The saturation field of a spin-(½, 3/2) Heisenberg strip with two sites, one triangle and two pentagons per cell

Each cell n ∈ ℤ has spins aₙ and bₙ of lengths ½ and 3/2 (ħ = 1), and

H = H₀ − h Sᶻ_total, with H₀ = Σₙ [−0.5 (aₙ·bₙ + aₙ·aₙ₊₂) + aₙ·bₙ₊₁ + bₙ·aₙ₊₂].

Bracket h_sat, the least h at which the polarized state is a ground state.

Bounds and percentage ranges are rounded outwards (lower ends down, upper ends up), but values after ≈ are rounded to the nearest. Excesses come from the printed numbers.

The polarized state has ⟨H₀⟩ = −0.5 × 3/4 + 2 × 3/4 − 0.5 × 1/4 = 1 per cell. A magnon (one spin lowered by a step) of momentum k costs an eigenvalue of h + T, where the Hermitian matrix T has

T_aa = −1.75 − 0.5 cos 2k, T_bb = −0.75, T_ab = √3 (−0.25 + 0.5 e^(ik) + 0.5 e^(−2ik)).

With u = cos k, det(h + T) = h² − u²h − 2h − 6u³ + 2.25u² + 5.25u − 1.5. This is h(h − 3) at k = 0 and h² − 3h + 1.5 at k = π. Over all k, the largest root in h occurs at k ≈ 0.702π. Below it a magnon lowers the energy, so h_sat ≥ h₁ ≈ 3.16415.

For each spin let ν = s − Sᶻ and β = S⁺/√(2s). Then, summing the quadratic form over sites, H = const + β†(h + T)β + V, with

V = Σₙ [−0.5 [ν(aₙ)ν(bₙ) + ν(aₙ)ν(aₙ₊₂)] + ν(aₙ)ν(bₙ₊₁) + ν(bₙ)ν(aₙ₊₂) + (h − 0.75) ν(bₙ)(ν(bₙ) − 1)/3].

Magnons attract through ν(aₙ)ν(bₙ) and ν(aₙ)ν(aₙ₊₂), so h₁ might not suffice.

N magnons that change H₀ by E prove h_sat ≥ −E/N. A site named twice is lowered twice. Each row below limits the span from the first magnon to the last, in sites ordered a₁, b₁, a₂, …, which cramps the larger N.

N | greatest span | states | momentum | mean span | h_sat ≥ | above h₁?
2 | 48 | 97 | 0.61π | 11.5 | 3.1645 | yes
3 | 24 | 601 | 0 | 9.0 | 3.1651 | yes
4 | 12 | 668 | 0.72π | 8.1 | 2.9685 | no
5 | 8 | 496 | 0.67π | 7.1 | 2.5398 | no
6 | 6 | 269 | 0.29π | 5.2 | 1.8885 | no

The three magnons favour a₁a₃a₅ (8.8%), a₁a₂a₃ (7.5%) and a₁a₃b₃ (5.3%), with the rest spread over other configurations. A matrix-product state of bond dimension 16 has ⟨H₀⟩ ≤ 0.53542 and ⟨Sᶻ⟩ ≥ 1.85341 per cell, which gives h_sat ≥ (1 − 0.53542)/(2 − 1.85341) ≥ 3.1692.

From above, H is the sum of the translates of

K = −(1/4) (a₁·b₁ + a₂·b₂) + a₁·b₂ − (1/2) a₁·a₃ + b₁·a₃ − h[(1/3) (aᶻ₁ + aᶻ₂ + aᶻ₃) + (1/2) (bᶻ₁ + bᶻ₂)],

whose polarized state lies below all its states with 1, 2, 3 and 4 magnons beyond h ≈ 4.9993, 4.971, 3.168 and 2.226 respectively (no larger number needs more than the highest of these), so h_sat ≤ 5.000. Longer runs of sites, and added terms that cancel between translates, give these upper bounds:

best cluster tried of each length | equal shares | best terms added | excess over 3.1692 | time
a₁…a₃ | 5.000 | 3.412 | 7.7% | 0.1 s
b₁…a₄ | 4.758 | 3.411 | 7.6% | 0.6 s
a₁…a₄ | 3.879 | 3.300 | 4.1% | 3 s

So 3.1692 ≤ h_sat ≤ 3.300, which exceeds h₁ by 0.15 to 4.30%. The lower bound comes from the matrix-product state, and the upper from the row a₁…a₄, by separate certificates that are not printed.

With coupling g on aₙ·bₙ₊₁ + bₙ·aₙ₊₂:

g | h₁ | reached at | best upper bound on b₁…a₄
0.25 | 0.4877 | k ≈ 0.772π | 0.5178
0.5 | 1.2999 | k ≈ 0.724π | 1.4458
1.5 | 5.1123 | k ≈ 0.692π | 5.3985
2 | 7.0852 | k ≈ 0.687π | 7.3926
3 | 11.0574 | k ≈ 0.681π | 11.3868